Sturmian bounds for H₇⁶⁺ as a piece of the square lattice

Nuclei 1–7, each of charge 1, are fixed in the xy plane at (0,2), (1,2), (2,0), (2,1), (2,2), (3,2) and (4,2), in units of 0.8. An electron in ℝ³, at distances r₁, …, r₇ from them, has H = −½Δ − 1/r₁ − … − 1/r₇ in atomic units. We enclose its ground energy E.

Bounds are rounded outwards (lower ones down, upper ones up), and the ratios Mv/v up for E's lower bound and down for its upper one. Gaps and percentages of −E come from the printed bounds.

The point group C₂v makes the sites within {1,7} and {2,6} equivalent. The table gives the distances Rᵢⱼ, the potential of the other charges Zⱼ, and ⟨H⟩ (rounded up) in each nucleus's own 1s orbital. Distances, overlaps and matrices are shown rounded, but used unrounded.
site | to 1 | to 2 | to 3 | to 4 | to 5 | to 6 | to 7 | Σ Zⱼ/Rᵢⱼ | 1s energy
1 | 0 | 0.8 | 2.26 | 1.79 | 1.6 | 2.4 | 3.2 | 3.61 | −3.51
2 | 0.8 | 0 | 1.79 | 1.13 | 0.8 | 1.6 | 2.4 | 4.98 | −4.25
3 | 2.26 | 1.79 | 0 | 0.8 | 1.6 | 1.79 | 2.26 | 3.88 | −3.73
4 | 1.79 | 1.13 | 0.8 | 0 | 0.8 | 1.13 | 1.79 | 5.39 | −4.49
5 | 1.6 | 0.8 | 1.6 | 0.8 | 0 | 0.8 | 1.6 | 5.63 | −4.56
Site 5 gives E ≤ −4.56, and merging all 7 units of charge gives E ≥ −24.5.

In the inner product of −½Δ + k²/2, k/rᵢ = Σₙ Pᵢₙ/n, where Pᵢₙ projects on the n² Sturmians of shell n about site i (hydrogen orbitals, all with exponent k). So H ≥ −k²/2 exactly when K = Σ ZᵢPᵢₙ/n is at most k (Birman–Schwinger). Past shell N, replacing 1/n by 1/(N+1) raises K and gives a lower bound on E, while replacing it by 0 gives an upper bound. As Σₙ Pᵢₙ = 1, either leaves a finite matrix.

For N = 1, K ≤ 3.5 + ½Σ ZᵢPᵢ₁, and that sum's nonzero eigenvalues are those of Mᵢⱼ = S(Rᵢⱼ)Zⱼ, with the overlap S(R) = (1+kR)e^(−kR). For a positive v, the top one lies between the least and greatest (Mv)ᵢ/vᵢ (Collatz–Wielandt). At k = 4.2, S(0.8) = 0.151, S(1.13) = 0.050, S(1.6) = 0.0093, S(1.79) = 0.0046, S(2.26) = 0.00078 and the rest are under 0.0005. Here are M, with its columns summed over equivalent sites, and a v:
M | 1,7 | 2,6 | 3 | 4 | 5 | v | Mv/v
1 | 1.000 | 0.152 | 0.001 | 0.005 | 0.009 | 2 | 1.257
2 | 0.152 | 1.009 | 0.005 | 0.050 | 0.151 | 3 | 1.382
3 | 0.002 | 0.009 | 1 | 0.151 | 0.009 | 2 | 1.338
4 | 0.009 | 0.099 | 0.151 | 1 | 0.151 | 4 | 1.307
5 | 0.019 | 0.303 | 0.009 | 0.151 | 1 | 4 | 1.393
So K ≤ 3.5 + 1.393/2 ≤ 4.2, and E ≥ −8.82.
For the upper bound, K ≥ Σ ZᵢPᵢ₁. At k = 2.25, S(0.8) = 0.463, S(1.13) = 0.278, S(1.6) = 0.126, S(1.79) = 0.090, S(2.26) = 0.037, S(2.4) = 0.029 and S(3.2) = 0.0061. Here are M, with its columns summed over equivalent sites, and a v:
M | 1,7 | 2,6 | 3 | 4 | 5 | v | Mv/v
1 | 1.006 | 0.492 | 0.037 | 0.090 | 0.126 | 2 | 2.584
2 | 0.492 | 1.126 | 0.090 | 0.278 | 0.463 | 4 | 2.365
3 | 0.075 | 0.180 | 1 | 0.463 | 0.126 | 3 | 2.270
4 | 0.180 | 0.556 | 0.463 | 1 | 0.463 | 5 | 2.257
5 | 0.251 | 0.926 | 0.126 | 0.463 | 1 | 5 | 2.379
So K reaches 2.257 ≥ 2.25, and E ≤ −2.53125.

More shells, with k tuned, give these bounds in interval arithmetic. Only functions invariant under C₂v are needed, as the ground state is positive.
N | functions | tail 7/(N+1) | lower | upper | gap/(−E) | time
1 | 5 | 7/2 | −8.73 | −2.65 | 107% | 40 ms
2 | 17 | 7/3 | −6.31 | −4.02 | 40% | 30 ms
3 | 41 | 7/4 | −5.84 | −4.96 | 15% | 40 ms
4 | 79 | 7/5 | −5.74 | −5.43 | 5.5% | 40 ms
6 | 214 | 1 | −5.697 | −5.650 | 0.83% | 0.1 s
8 | 450 | 7/9 | −5.690 | −5.673 | 0.30% | 0.3 s
12 | 1337 | 7/13 | −5.6860 | −5.6812 | 0.084% | 3.3 s
13 | 1666 | 1/2 | −5.6857 | −5.6818 | 0.069% | 4.4 s
From N = 8 to 13 the gap falls like N^−3.0. The upper bound passes site 5's −4.56 by N = 3. An uncertified Ritz calculation in 337 Gaussians gives −5.6841.

A cut only misprices the weight beyond it. Here, uncertified, are the N = 13 trial state's weights ⟨Pᵢₙ⟩ in percent, the Gaussians' ⟨1/rᵢ⟩ = −∂E/∂Zᵢ, and the same derivative of the N = 2 lower bound.
site | n=1 | 2 | 3 | 4 | 5 | 6 | n>6 | ⟨1/rᵢ⟩ | at N=2
1 | 2.4 | 11.0 | 26.5 | 31.6 | 18.3 | 5.4 | 4.8 | 0.645 | 0.973
2 | 21.2 | 35.6 | 30.8 | 9.2 | 1.5 | 0.6 | 1.1 | 1.13 | 1.40
3 | 5.6 | 20.4 | 35.9 | 26.5 | 7.2 | 1.8 | 2.6 | 0.788 | 1.04
4 | 38.0 | 41.3 | 17.4 | 1.7 | 0.8 | 0.3 | 0.5 | 1.41 | 1.65
5 | 48.5 | 39.7 | 9.8 | 0.7 | 0.8 | 0.2 | 0.3 | 1.56 | 1.88
So ⟨−½Δ⟩ ≈ −5.684 + 2×0.645 + 2×1.13 + 0.788 + 1.41 + 1.56 ≈ 1.6. Cutting only some sites from 8 shells to 2 drops the lower bound from −5.690 to −6.029 for {1,7} (6.0% of −E), −5.789 for {3} (1.7%), −5.755 for {2,6} (1.1%), −5.701 for {4} (0.19%) and −5.697 for {5} (0.12%).

Changing the charge of {5}, at N = 8:
charge | E
0.25 | [−4.643, −4.628]
0.5 | [−4.966, −4.952]
0.75 | [−5.314, −5.299]
1 | [−5.690, −5.673]
1.25 | [−6.098, −6.077]
1.5 | [−6.542, −6.515]
E is concave in it, with slope −⟨1/r₅⟩. So the chords from 1 to 0.75 and 1.25 prove 1.4 ≤ ⟨1/r₅⟩ ≤ 1.70.